The order of the low levels of He₂H₂⁴⁺ (R × 3R/2 rectangle, R = 1.5 bohr)

Two electrons move in the continuum around fixed nuclei: He(1), H(1), He(2) and H(2) go round a rectangle, whose side He(1)–H(1) is R and whose side H(1)–He(2) is 3R/2, where R = 1.5. In atomic units Ĥ = h₁ + h₂ + 1/r₁₂, with h = −∇²/2 − 2/r_He(1) − 1/r_H(1) − 2/r_He(2) − 1/r_H(2). Energies omit the nuclear repulsion, 2·2/1.5 + 2·2/2.25 + 1/2.7042 + 4/2.7042 ≈ 6.293. The point group is C2h, with He(1) at (1.35, 0, 0), H(1) at (0.52, 1.25, 0), He(2) at (−1.35, 0, 0) and H(2) at (−0.52, −1.25, 0). Levels are numbered 1¹Ag, 2¹Ag, … in each sector. How much of their order can be proved?

Bounds are rounded outwards (lower ones down, upper ones up). Gaps come from the printed numbers.

The states of h below −0.89 are counted by the eigenvalues above 1 of its Birman–Schwinger kernel. Expanding that in 2024 Sturmians, with a bound on the rest, shows that eigenvalue number 28 is at most 0.983, so there are only 27: 9×ag + 9×bu + 5×au + 4×bg. Gaussian orbitals |i⟩ approximate those, and 3×bu + 3×ag + 2×bg more allow for correlation. Bounds on their residuals prove h ≥ Σ eᵢ|i⟩⟨i| − 0.89(1 − P), where P projects on all 35. These are the main ones used below, with their radius about the centre of charge, their mean inverse distance from each kind of centre (which shows where they sit) and their e:

orbital | √⟨r²⟩ | ⟨1/r_He(1)⟩ | ⟨1/r_H(1)⟩ | e
1ag | 1.41 | 1.10 | 0.64 | −4.026
1bu | 1.53 | 1.23 | 0.59 | −3.810
2bu | 1.70 | 0.57 | 0.85 | −2.675
2ag | 1.64 | 0.80 | 0.75 | −2.562
1au | 1.9 | 0.54 | 0.52 | −2.226
3ag | 2.1 | 0.56 | 0.62 | −2.000
4ag | 2.5 | 0.48 | 0.44 | −1.801

Without repulsion a configuration has its bare energy, the sum of its e. A state with an electron outside P is only known to lie above −4.026 − 0.89 = −4.916, a ceiling on every bound from these orbitals. Bazley's projection restores part of the repulsion: by Cauchy–Schwarz, 1/r₁₂ is at least the operator that is (Q r₁₂ Q)⁻¹ on a set Q of configurations and 0 elsewhere, so that replacement lowers every level. Here Q holds all 1225 products, and the true Ĥ in the same space gives upper bounds (45 s). Each gap is relative to the level's distance below the one-electron ion at −4.022.

level | leading configuration (uncertified) | its bare energy | lower | upper | gap
1¹Ag | (1ag)² 76% | −4.026 − 4.026 = −8.052 | −7.491 | −7.473 | 0.52%
1³Bu | 1ag 1bu over 99% | −4.026 − 3.810 = −7.836 | −7.426 | −7.413 | 0.38%
1¹Bu | 1ag 1bu 92% | −4.026 − 3.810 = −7.836 | −6.848 | −6.758 | 3.3%
2¹Ag | (1bu)² 68% | −3.810 − 3.810 = −7.620 | −6.776 | −6.694 | 3.1%
2³Bu | 1ag 2bu 96% | −4.026 − 2.675 = −6.701 | −6.222 | −6.202 | 0.92%
2¹Bu | 1ag 2bu 90% | −4.026 − 2.675 = −6.701 | −6.147 | −6.112 | 1.7%
1³Ag | 1ag 2ag 78% | −4.026 − 2.562 = −6.588 | −6.085 | −6.062 | 1.1%
3¹Ag | 1bu 2bu 66% | −3.810 − 2.675 = −6.485 | −6.053 | −6.027 | 1.3%
2³Ag | 1bu 2bu 77% | −3.810 − 2.675 = −6.485 | −5.971 | −5.947 | 1.2%
3³Bu | 1bu 2ag 95% | −3.810 − 2.562 = −6.372 | −5.866 | −5.842 | 1.3%
4¹Ag | 1ag 2ag 59% | −4.026 − 2.562 = −6.588 | −5.835 | −5.745 | 5.2%
1³Au | 1ag 1au 96% | −4.026 − 2.226 = −6.252 | −5.790 | −5.770 | 1.1%
1¹Au | 1ag 1au 93% | −4.026 − 2.226 = −6.252 | −5.740 | −5.707 | 2.0%
3¹Bu | 1bu 2ag 80% | −3.810 − 2.562 = −6.372 | −5.688 | −5.600 | 5.6%
1¹Bg | 1bu 1au 79% | −3.810 − 2.226 = −6.036 | −5.592 | −5.575 | 1.1%
1³Bg | 1bu 1au 88% | −3.810 − 2.226 = −6.036 | −5.584 | −5.567 | 1.1%
3³Ag | 1ag 3ag 89% | −4.026 − 2.000 = −6.026 | −5.563 | −5.545 | 1.2%
5¹Ag | 1ag 3ag 73% | −4.026 − 2.000 = −6.026 | −5.501 | −5.467 | 2.4%
4³Ag | 1ag 4ag 89% | −4.026 − 1.801 = −5.827 | −5.431 | −5.415 | 1.1%

The same calculation puts every other level at −5.397 or above, so exactly 10·1 + 9·3 = 37 states lie lower, counting each level's spin and spatial degeneracy. The proved order is 1¹Ag < 1³Bu < {1¹Bu, 2¹Ag} < 2³Bu < 2¹Bu < 1³Ag < 3¹Ag < 2³Ag < 3³Bu < {4¹Ag, 1³Au} < 1¹Au < 3¹Bu < {1¹Bg, 1³Bg} < 3³Ag < 5¹Ag < 4³Ag, with overlapping enclosures in braces. Repulsion puts 3³Bu below 4¹Ag, although 1bu 2ag starts 0.216 above 1ag 2ag.

Separate Temple–Lehmann bounds with correlated Gaussians narrow 1¹Ag to [−7.4741999, −7.4741517], 1³Bu to [−7.4142579, −7.4142447], 1¹Bu to [−6.7695918, −6.7694940] and 2¹Ag to [−6.70379, −6.70348]. That sharpens the order to 1¹Ag < 1³Bu < 1¹Bu < 2¹Ag < 2³Bu < 2¹Bu < 1³Ag < 3¹Ag < 2³Ag < 3³Bu < {4¹Ag, 1³Au} < 1¹Au < 3¹Bu < {1¹Bg, 1³Bg} < 3³Ag < 5¹Ag < 4³Ag.

Where one configuration makes up at least half of both a triplet and a singlet of the same symmetry, the best of these enclosures test Hund's rule. The means are those of the pure configuration in each spin:

configuration | levels | ⟨r₁₂⟩ | ⟨1/r₁₂⟩ | singlet − triplet | lower level
1ag 1bu | 1³Bu, 1¹Bu | 2.58, 1.13 | 0.421, 1.21 | [0.6446529, 0.6447639] | triplet
1ag 2bu | 2³Bu, 2¹Bu | 2.21, 1.92 | 0.519, 0.668 | [0.055, 0.110] | triplet
1ag 2ag | 1³Ag, 4¹Ag | 2.05, 1.92 | 0.560, 0.772 | [0.227, 0.340] | triplet
1bu 2bu | 2³Ag, 3¹Ag | 2.16, 2.12 | 0.529, 0.597 | [−0.106, −0.056] | singlet
1bu 2ag | 3³Bu, 3¹Bu | 2.25, 1.86 | 0.530, 0.780 | [0.154, 0.266] | triplet
1ag 1au | 1³Au, 1¹Au | 2.29, 2.08 | 0.506, 0.607 | [0.030, 0.083] | triplet
1bu 1au | 1³Bg, 1¹Bg | 2.28, 2.24 | 0.511, 0.562 | [−0.025, 0.009] | undecided
1ag 3ag | 3³Ag, 5¹Ag | 2.36, 2.28 | 0.506, 0.610 | [0.044, 0.096] | triplet